The bottom of a frustrated band on an infinite decorated chain of three sites per cell

The operator cᵢ† puts a particle on site i. H is the sum of h over all shifts of the site numbers by multiples of 3. Enclose the lowest one-particle energy E₀ for
  (a) h = (c₁†c₂ − 2c₁†c₃ − c₃†c₄ − 2c₃†c₅ − c₃†c₆ + h.c.) + c₁†c₁
  (b) h = (−c₁†c₂ − c₁†c₃ − c₃†c₄ + c₃†c₅ − c₃†c₆ + h.c.) − c₁†c₁ + c₂†c₂
  (c) h = (c₁†c₂ − c₁†c₃ + c₃†c₄ + 2c₃†c₅ − c₃†c₆ + h.c.) − c₂†c₂ − c₃†c₃
  (d) h = (2c₁†c₂ − c₁†c₃ + 2c₃†c₄ + 2c₃†c₅ − c₃†c₆ + h.c.) − c₁†c₁ + 2c₂†c₂ + 2c₃†c₃

Bounds are rounded outwards (lower ones down, upper ones up). Percentages come from the rounded numbers as printed.

(a) For amplitudes that gain a phase z = exp(ik) per cell, H becomes
  [1, 1, −2 − z⁻¹]
  [1, 0, −2z⁻¹]
  [−2 − z, −2z, −z − z⁻¹]
Making every hopping negative can only lower E₀, as replacing ψ by |ψ| shows. The least ratio Hψ/ψ of any positive ψ is then a lower bound (Barta). With all hoppings negative and z = 1, (3, 3, 5) goes to (−15, −13, −25), so E₀ ≥ −5.

With the true signs, and x = cos k in [−1, 1], the leading minors of H + 4.3 are
  5.3
  21.79
  −52.78x + 54.997 ≥ 2.217, least at x = 1
The last is never negative and the others are positive, so by Sylvester's criterion E₀ ≥ −4.3. But det(H + 4.2) = −50.48x + 49.728 is −0.752 at x = 1, so a level lies below −4.2.

Hence −4.3 ≤ E₀ ≤ −4.2, a gap of 2.2% of the upper bound's depth below the spectrum's mean (at 1/3). Numerically (uncertified) E₀ ≈ −4.2261, so the lower bound has 74% of the slack.

(b) Now H(z) is
  [−1, −1, −1 − z⁻¹]
  [−1, 1, z⁻¹]
  [−1 − z, z, −z − z⁻¹]
With all hoppings negative and z = 1, (4, 2, 5) goes to (−16, −7, −20), so E₀ ≥ −4.

With the true signs, the leading minors of H + 3.6 are
  2.6
  10.96
  −29.12x + 29.656 ≥ 0.536, least at x = 1
So E₀ ≥ −3.6. But det(H + 3.5) = −27.5x + 26.375 is −1.125 at x = 1, so a level lies below −3.5.

Hence −3.6 ≤ E₀ ≤ −3.5, a gap of 2.9% of the upper bound's depth below the spectrum's mean (at 0). Numerically E₀ ≈ −3.5688, so the upper bound has 69% of the slack.

(c) Now H(z) is
  [0, 1, −1 + z⁻¹]
  [1, −1, 2z⁻¹]
  [−1 + z, 2z, −1 − z − z⁻¹]
With all hoppings negative and z = 1, (4, 5, 8) goes to (−21, −25, −42), so E₀ ≥ −21/4 = −5.25.

With the true signs, the leading minors of H + 4.4 are
  4.4
  13.96
  −25.12x + 27.064 ≥ 1.944, least at x = 1
So E₀ ≥ −4.4. But det(H + 4.3) = −23.78x + 23.727 is −0.053 at x = 1, so a level lies below −4.3.

Hence −4.4 ≤ E₀ ≤ −4.3, a gap of 2.8% of the upper bound's depth below the spectrum's mean (at −2/3). Numerically E₀ ≈ −4.3028, so the lower bound has 97% of the slack.

(d) Now H(z) is
  [−1, 2, −1 + 2z⁻¹]
  [2, 2, 2z⁻¹]
  [−1 + 2z, 2z, 2 − z − z⁻¹]
With all hoppings negative and z = 1, (9, 5, 8) goes to (−43, −24, −37), so E₀ ≥ −24/5 = −4.8.

With the true signs, the leading minors of H + 2.7 are
  1.7
  3.99
  2.82x + 4.453 ≥ 1.633, least at x = −1
So E₀ ≥ −2.7. But det(H + 2.6) = 3.68x + 2.056 is −1.624 at x = −1, so a level lies below −2.6.

Hence −2.7 ≤ E₀ ≤ −2.6, a gap of 2.8% of the upper bound's depth below the spectrum's mean (at 1). Numerically E₀ ≈ −2.6509, so the upper bound has 51% of the slack.